A ground-state mean from energy bounds: the Ising model in a tilted field on an infinite decorated chain of three sites per cell

Each site has a spin ½ with Pauli matrices X, Y, Z, and a string is a product of these. H is the sum of h over all shifts of the site numbers by multiples of 3. Its ground-state energy is e₀ for each copy of h. Enclose ⟨O⟩ in any ground state that those shifts leave unchanged, for
  (a) h = −Z₁Z₂ − 3Z₂Z₃ − 2Z₃Z₅ − Z₃Z₆ − 3X₁ − 3X₂ − 2X₃ − 2Z₁ − Z₂ − Z₃
    O = X₁ + X₂ + X₃
  (b) h = −2Z₁Z₂ − 2Z₂Z₃ − 2Z₃Z₅ − 2Z₃Z₆ − X₁ − X₂ − X₃ − Z₁ − Z₂ − Z₃
    O = X₁ + X₂ + X₃
  (c) h = −2Z₁Z₂ − 2Z₂Z₃ − 2Z₃Z₅ − 2Z₃Z₆ − 5X₁ − 4X₂ − 4X₃ − Z₁ − Z₂ − 2Z₃
    O = Z₁Z₂ + Z₂Z₃ + Z₃Z₅ + Z₃Z₆

Bounds are rounded outwards (lower ones down, upper ones up). Percentages come from the rounded numbers as printed.

(a) For an upper bound, take these blocks side by side (unnormalized, with Z = 1 on ↑), repeated every three sites:
  5|↑⟩ + 2|↓⟩ on site 1, with ⟨X₁⟩ = 20/29, ⟨Z₁⟩ = 21/29
  5|↑⟩ + |↓⟩ on site 2, with ⟨X₂⟩ = 5/13, ⟨Z₂⟩ = 12/13
  7|↑⟩ + |↓⟩ on site 3, with ⟨X₃⟩ = 7/25, ⟨Z₃⟩ = 24/25
A term's mean is the product of its parts' means in the blocks. This gives ⟨h⟩ = −(21/29)·(12/13) − 3·(12/13)·(24/25) − 2·(24/25)·(12/13) − (24/25)·(24/25) − 3·(20/29) − 3·(5/13) − 2·(7/25) − 2·(21/29) − 12/13 − 24/25 ≤ −13.1349.

From here on, consider only states that H's shifts leave unchanged, so that a string and its shifts have the same mean. If K = h + λO has ⟨K⟩ ≥ L in every such state, then in a ground state λ⟨O⟩ is at least L minus the trial energy.

For λ = 3/2, K = −Z₁Z₂ − 3Z₂Z₃ − 2Z₃Z₅ − Z₃Z₆ − (3/2)X₁ − (3/2)X₂ − (1/2)X₃ − 2Z₁ − Z₂ − Z₃. On any set of mutually anticommuting strings P, Σ⟨P⟩² ≤ 1, because the operator Σ⟨P⟩P has the mean Σ⟨P⟩² and squares to that same number. These inequalities can be added with weights. The weighted sets
  2 × {X₁, Z₁}
  1 × {X₂, Z₂}
  1 × {Z₁Z₂, X₁}
  1 × {X₃, Z₃}
  3 × {Z₂Z₃, X₂}
  2 × {Z₃Z₅, X₅}
  1 × {Z₃Z₆, X₃}
add up to ⟨Z₁Z₂⟩² + 3⟨Z₂Z₃⟩² + 2⟨Z₃Z₅⟩² + ⟨Z₃Z₆⟩² + 3⟨X₁⟩² + 6⟨X₂⟩² + 2⟨X₃⟩² + 2⟨Z₁⟩² + ⟨Z₂⟩² + ⟨Z₃⟩² ≤ 11. By Cauchy–Schwarz, with each squared coupling divided by its coefficient in that sum,
  ⟨K⟩² ≤ 11·(1 + 9/3 + 4/2 + 1 + (9/4)/3 + (9/4)/6 + (1/4)/2 + 4/2 + 1 + 1) = 539/4,
so ⟨O⟩ ≥ (−√(539/4) + 13.1349)/(3/2) ≥ 1.017.

For λ = −2, K = −Z₁Z₂ − 3Z₂Z₃ − 2Z₃Z₅ − Z₃Z₆ − 5X₁ − 5X₂ − 4X₃ − 2Z₁ − Z₂ − Z₃. The weighted sets
  5 × {X₁, Z₁}
  2 × {X₂, Z₂}
  3 × {Z₁Z₂, X₁}
  2 × {X₃, Z₃}
  6 × {Z₂Z₃, X₂}
  3 × {Z₃Z₅, X₃}
  1 × {Z₃Z₅, X₅}
  2 × {Z₃Z₆, X₃}
add up to 3⟨Z₁Z₂⟩² + 6⟨Z₂Z₃⟩² + 4⟨Z₃Z₅⟩² + 2⟨Z₃Z₆⟩² + 8⟨X₁⟩² + 9⟨X₂⟩² + 7⟨X₃⟩² + 5⟨Z₁⟩² + 2⟨Z₂⟩² + 2⟨Z₃⟩² ≤ 24. By Cauchy–Schwarz,
  ⟨K⟩² ≤ 24·(1/3 + 9/6 + 4/4 + 1/2 + 25/8 + 25/9 + 16/7 + 4/5 + 1/2 + 1/2) = 33571/105,
so ⟨O⟩ ≤ (√(33571/105) − 13.1349)/2 ≤ 2.373.

Hence 1.017 ≤ ⟨O⟩ ≤ 2.373, which is 23% of [−3, 3]. Numerically (uncertified, on a ring of 12 sites) ⟨O⟩ ≈ 1.412.

(b) For an upper bound, take the state, repeated every three sites:
  6|↑↑↑⟩ + |↓↑↑⟩ on sites 1, 2 and 3, with ⟨X₁⟩ = 12/37, ⟨Z₁⟩ = ⟨Z₁Z₂⟩ = 35/37, ⟨X₂⟩ = ⟨X₃⟩ = 0, ⟨Z₂⟩ = ⟨Z₃⟩ = ⟨Z₂Z₃⟩ = 1
This gives ⟨h⟩ = −2·(35/37) − 2 − 2 − 2 − 12/37 − 35/37 − 1 − 1 = −413/37 ≤ −11.1621.

For λ = 1, K = −2Z₁Z₂ − 2Z₂Z₃ − 2Z₃Z₅ − 2Z₃Z₆ − Z₁ − Z₂ − Z₃. The weighted sets
  1 × {Z₁}
  1 × {Z₂}
  2 × {Z₁Z₂}
  1 × {Z₃}
  2 × {Z₂Z₃}
  2 × {Z₃Z₅}
  2 × {Z₃Z₆}
add up to 2⟨Z₁Z₂⟩² + 2⟨Z₂Z₃⟩² + 2⟨Z₃Z₅⟩² + 2⟨Z₃Z₆⟩² + ⟨Z₁⟩² + ⟨Z₂⟩² + ⟨Z₃⟩² ≤ 11. By Cauchy–Schwarz,
  ⟨K⟩² ≤ 11·(4/2 + 4/2 + 4/2 + 4/2 + 1 + 1 + 1) = 121,
so ⟨O⟩ ≥ (−√121 + 11.1621) ≥ 0.162.

For λ = −1, K = −2Z₁Z₂ − 2Z₂Z₃ − 2Z₃Z₅ − 2Z₃Z₆ − 2X₁ − 2X₂ − 2X₃ − Z₁ − Z₂ − Z₃. The weighted sets
  1 × {X₁, Z₁}
  1 × {X₂, Z₂}
  2 × {Z₁Z₂, X₁}
  1 × {X₃, Z₃}
  2 × {Z₂Z₃, X₂}
  1 × {Z₃Z₅, X₃}
  1 × {Z₃Z₅, X₅}
  2 × {Z₃Z₆, X₃}
add up to 2⟨Z₁Z₂⟩² + 2⟨Z₂Z₃⟩² + 2⟨Z₃Z₅⟩² + 2⟨Z₃Z₆⟩² + 3⟨X₁⟩² + 4⟨X₂⟩² + 4⟨X₃⟩² + ⟨Z₁⟩² + ⟨Z₂⟩² + ⟨Z₃⟩² ≤ 11. By Cauchy–Schwarz,
  ⟨K⟩² ≤ 11·(4/2 + 4/2 + 4/2 + 4/2 + 4/3 + 4/4 + 4/4 + 1 + 1 + 1) = 473/3,
so ⟨O⟩ ≤ (√(473/3) − 11.1621) ≤ 1.395.

Hence 0.162 ≤ ⟨O⟩ ≤ 1.395, which is 21% of [−3, 3]. Numerically ⟨O⟩ ≈ 0.576.

(c) For an upper bound, take these blocks side by side, repeated every three sites:
  5|↑⟩ + 3|↓⟩ on site 1, with ⟨X₁⟩ = 15/17, ⟨Z₁⟩ = 8/17
  3|↑⟩ + |↓⟩ on site 2, with ⟨X₂⟩ = 3/5, ⟨Z₂⟩ = 4/5
  5|↑⟩ + |↓⟩ on site 3, with ⟨X₃⟩ = 5/13, ⟨Z₃⟩ = 12/13
This gives ⟨h⟩ = −2·(8/17)·(4/5) − 2·(4/5)·(12/13) − 2·(12/13)·(4/5) − 2·(12/13)·(12/13) − 5·(15/17) − 4·(3/5) − 4·(5/13) − 8/17 − 4/5 − 2·(12/13) ≤ −16.8778.

For λ = 3/2, K = −(1/2)Z₁Z₂ − (1/2)Z₂Z₃ − (1/2)Z₃Z₅ − (1/2)Z₃Z₆ − 5X₁ − 4X₂ − 4X₃ − Z₁ − Z₂ − 2Z₃. The weighted sets
  6 × {X₁, Z₁}
  4 × {X₂, Z₂}
  3 × {Z₁Z₂, X₁}
  6 × {X₃, Z₃}
  2 × {Z₂Z₃, X₂}
  2 × {Z₃Z₅, X₅}
  2 × {Z₃Z₆, X₃}
add up to 3⟨Z₁Z₂⟩² + 2⟨Z₂Z₃⟩² + 2⟨Z₃Z₅⟩² + 2⟨Z₃Z₆⟩² + 9⟨X₁⟩² + 8⟨X₂⟩² + 8⟨X₃⟩² + 6⟨Z₁⟩² + 4⟨Z₂⟩² + 6⟨Z₃⟩² ≤ 25. By Cauchy–Schwarz,
  ⟨K⟩² ≤ 25·((1/4)/3 + (1/4)/2 + (1/4)/2 + (1/4)/2 + 25/9 + 16/8 + 16/8 + 1/6 + 1/4 + 4/6) = 14975/72,
so ⟨O⟩ ≥ (−√(14975/72) + 16.8778)/(3/2) ≥ 1.637.

For λ = −3, K = −5Z₁Z₂ − 5Z₂Z₃ − 5Z₃Z₅ − 5Z₃Z₆ − 5X₁ − 4X₂ − 4X₃ − Z₁ − Z₂ − 2Z₃. The weighted sets
  1 × {X₁, Z₁}
  1 × {X₂, Z₂}
  6 × {Z₁Z₂, X₁}
  2 × {X₃, Z₃}
  5 × {Z₂Z₃, X₂}
  2 × {Z₃Z₅, X₃}
  3 × {Z₃Z₅, X₅}
  5 × {Z₃Z₆, X₃}
add up to 6⟨Z₁Z₂⟩² + 5⟨Z₂Z₃⟩² + 5⟨Z₃Z₅⟩² + 5⟨Z₃Z₆⟩² + 7⟨X₁⟩² + 9⟨X₂⟩² + 9⟨X₃⟩² + ⟨Z₁⟩² + ⟨Z₂⟩² + 2⟨Z₃⟩² ≤ 25. By Cauchy–Schwarz,
  ⟨K⟩² ≤ 25·(25/6 + 25/5 + 25/5 + 25/5 + 25/7 + 16/9 + 16/9 + 1 + 1 + 4/2) = 95425/126,
so ⟨O⟩ ≤ (√(95425/126) − 16.8778)/3 ≤ 3.548.

Hence 1.637 ≤ ⟨O⟩ ≤ 3.548, which is 24% of [−4, 4]. Numerically ⟨O⟩ ≈ 2.673.